Cutting a 16-site piece of the square lattice into fragments: lower bounds in the attractive Hubbard model

The sites, with one orbital each, lie on a square grid:

 1   2   3
 4   5   6   7   8
 9  10  11  12  13
14  15  16

The 23 nearest-neighbour bonds are 1–2–3, 4–5–6–7–8, 9–10–11–12–13, 14–15–16, 1–4, 2–5, 3–6, 4–9, 5–10, 6–11, 7–12, 8–13, 9–14, 10–15 and 11–16. The Hamiltonian is H = −t Σ hᵢⱼ + U Σ nᵢ↑nᵢ↓, where hᵢⱼ = Σσ (c†ᵢσ cⱼσ + h.c.) hops along a bond. Here t = 1 and U = −4, so energies are in units of t.

We bound E₀, the lowest energy of this finite lattice model with 16 electrons, using interacting pieces of at most six sites.

Bounds are rounded outwards (lower ones down, upper ones up). Gaps and percentages come from the printed numbers.

From above, the best determinant found gives −41.659 and a matrix-product state of bond dimension 200 gives E₀ ≤ −42.833, with a hopping energy of −17.5. For a lower bound, put xᵢ = nᵢ − 1 and qᵢ = xᵢ²/2. Since Σxᵢ = 0, the on-site terms equal −4Σqᵢ. If H is cut into pieces, E₀ is at least the sum of their lowest eigenvalues, each taken over all electron numbers N and spins S (Anderson's bound).

Start with the stars (a site and its neighbours). Each term is shared equally among those of the 16 pieces that contain it. Like pieces share a row.

piece | how many | N, S | energy ≥
−0.5(h₁₂ + h₂₃ + h₂₅) − (4/3)(q₁ + q₃) − q₂ − 0.8q₅ | 2 | tie, 2 to 6 electrons | −3.3681
−(1/2)(h₁₂ + h₁₄) − (4/3)q₁ − (q₂ + q₄) | 2 | 2, 0 or 4, 0 | −2.5224
−0.5(h₁₄ + h₄₅ + h₄₉) − (4/3)q₁ − (q₄ + q₉) − 0.8q₅ | 4 | tie, 2 to 6 electrons | −3.2288
−0.5(h₂₃ + h₃₆) − q₂ − (4/3)q₃ − 0.8q₆ | 2 | 2, 0 or 4, 0 | −2.4437
−0.5(h₂₅ + h₄₅ + h₅₆ + h₅,₁₀) − (q₂ + q₄) − 0.8(q₅ + q₆ + q₁₀) | 2 | tie, 2 to 8 electrons | −3.6766
−0.5(h₃₆ + h₅₆ + h₆₇ + h₆,₁₁) − (4/3)q₃ − 0.8(q₅ + q₆ + q₁₁) − q₇ | 2 | tie, 2 to 8 electrons | −3.8205
−(1/2)(h₇₈ + h₈,₁₃) − q₇ − (4/3)(q₈ + q₁₃) | 2 | 2, 0 or 4, 0 | −2.6581

So E₀ ≥ −2×3.3681 − 2×2.5224 − 4×3.2288 − 2×2.4437 − 2×3.6766 − 2×3.8205 − 2×2.6581 = −49.8940. The pieces' ground states disagree: ⟨h₃₆⟩ is 0.85 in {3, 5, 6, 7, 11} but 1.33 in {2, 3, 6} (the symmetry-averaged trial state has 0.83), and ⟨q₅⟩ is 0.293 in {2, 4, 5, 6, 10} but 0.416 in {5, 9, 10, 11, 15} (the trial state has 0.386). Moving a little of a term to the piece where it contributes the higher energy raises the sum.

The next table tunes the shares, then adds a free-electron piece that spans the whole graph (its minimum is −Σ|one-electron levels|), and then lets overlapping pieces trade terms Sᵢ·Sⱼ, xᵢxⱼ and longer hops that cancel in the sum.

pieces | how many | sites in each | equal | tuned | free piece | trades | gap/hopping energy | seconds
bonds | 23 | 2 | −64.81 | −64.71 | −51.52 | −51.52 | 50% | 1.3
stars | 16 | 3–5 | −49.90 | −47.00 | −46.85 | −46.80 | 23% | 1.8
connected triples | 48 | 3 | −53.93 | −52.22 | −48.85 | −48.83 | 34% | 4.2
squares | 8 | 4 | −47.73 | −47.13 | −47.06 | −47.00 | 24% | 1.2
connected sets of four | 101 | 4 | −53.23 | −46.67 | −46.64 | −46.14 | 19% | 53
fused squares (joined in pairs where they share a bond) | 9 | 6 | −46.38 | −45.12 | −45.12 | −44.80 | 11% | 29

For the fused squares, the three steps remove 36%, 0% and 9% of the equal shares' gap.

Here is a whole certificate on the fused squares, with the shares from the column “tuned” rounded. Copies are images under the twofold symmetry of H. A piece's slack is its mean in the symmetry-averaged trial state less its bound.

piece | copies | N, S | energy ≥ | slack
−0.55(h₁₂ + h₂₅ + h₃₆) − 0.25(h₁₄ + h₅₆) − 0.7h₂₃ − 0.1h₄₅ − 1.6q₁ − 3.1q₂ − 2.5q₃ + 0.2q₄ − 0.15q₅ − 0.6q₆ | 2 | 6, 0 | −5.617 | 0.241
−0.45(h₁₂ + h₄₉) − 0.75h₁₄ − 0.25h₂₅ − 0.65h₄₅ − 0.15(h₅,₁₀ + h₉,₁₀) − 2.4q₁ − 0.55q₂ − 3.5q₄ − 1.35q₅ − 0.5q₉ + 0.15q₁₀ | 2 | 6, 0 | −5.652 | 0.259
−0.3h₂₃ − 0.2h₂₅ − 0.45h₃₆ − 0.4h₅₆ − 0.1(h₅,₁₀ + h₆,₁₁) − 0.35q₂ − 1.5q₃ − 1.1q₅ − 1.2q₆ + 0.05(q₁₀ + q₁₁) | 2 | 6, 0 | −2.969 | 0.258
−0.1(h₄₅ + h₄₉ + h₉,₁₀) − 0.05(h₅₆ + h₁₀,₁₁) − 0.2h₅,₁₀ − 0.2(q₄ + q₉) − 0.7(q₅ + q₁₀) + 0.05(q₆ + q₁₁) | 1 | 6, 0 | −1.237 | 0.153
−0.3(h₅₆ + h₅,₁₀ + h₆₇ + h₁₀,₁₁ + h₁₁,₁₂) − 0.5h₆,₁₁ − 0.1h₇,₁₂ − 0.9(q₅ + q₁₀) − 1.8(q₆ + q₁₁) − 0.1(q₇ + q₁₂) | 1 | 6, 0 | −4.024 | 0.452
−0.7(h₆₇ + h₁₁,₁₂) − 0.3h₆,₁₁ − (h₇₈ + h₈,₁₃ + h₁₂,₁₃) − 0.9h₇,₁₂ − 0.5(q₆ + q₁₁) − 3.9(q₇ + q₁₂) − 4(q₈ + q₁₃) | 1 | 6, 0 | −11.547 | 0.330

So E₀ ≥ −2×5.617 − 2×5.652 − 2×2.969 − 1.237 − 4.024 − 11.547 = −45.284. The slacks of all copies add up to 2.451, which is this certificate's gap, and 21% of that lies in the piece on {1, 2, 4, 5, 9, 10} and its image. The best entry in the table of all the cuts gives −44.80 ≤ E₀ ≤ −42.833.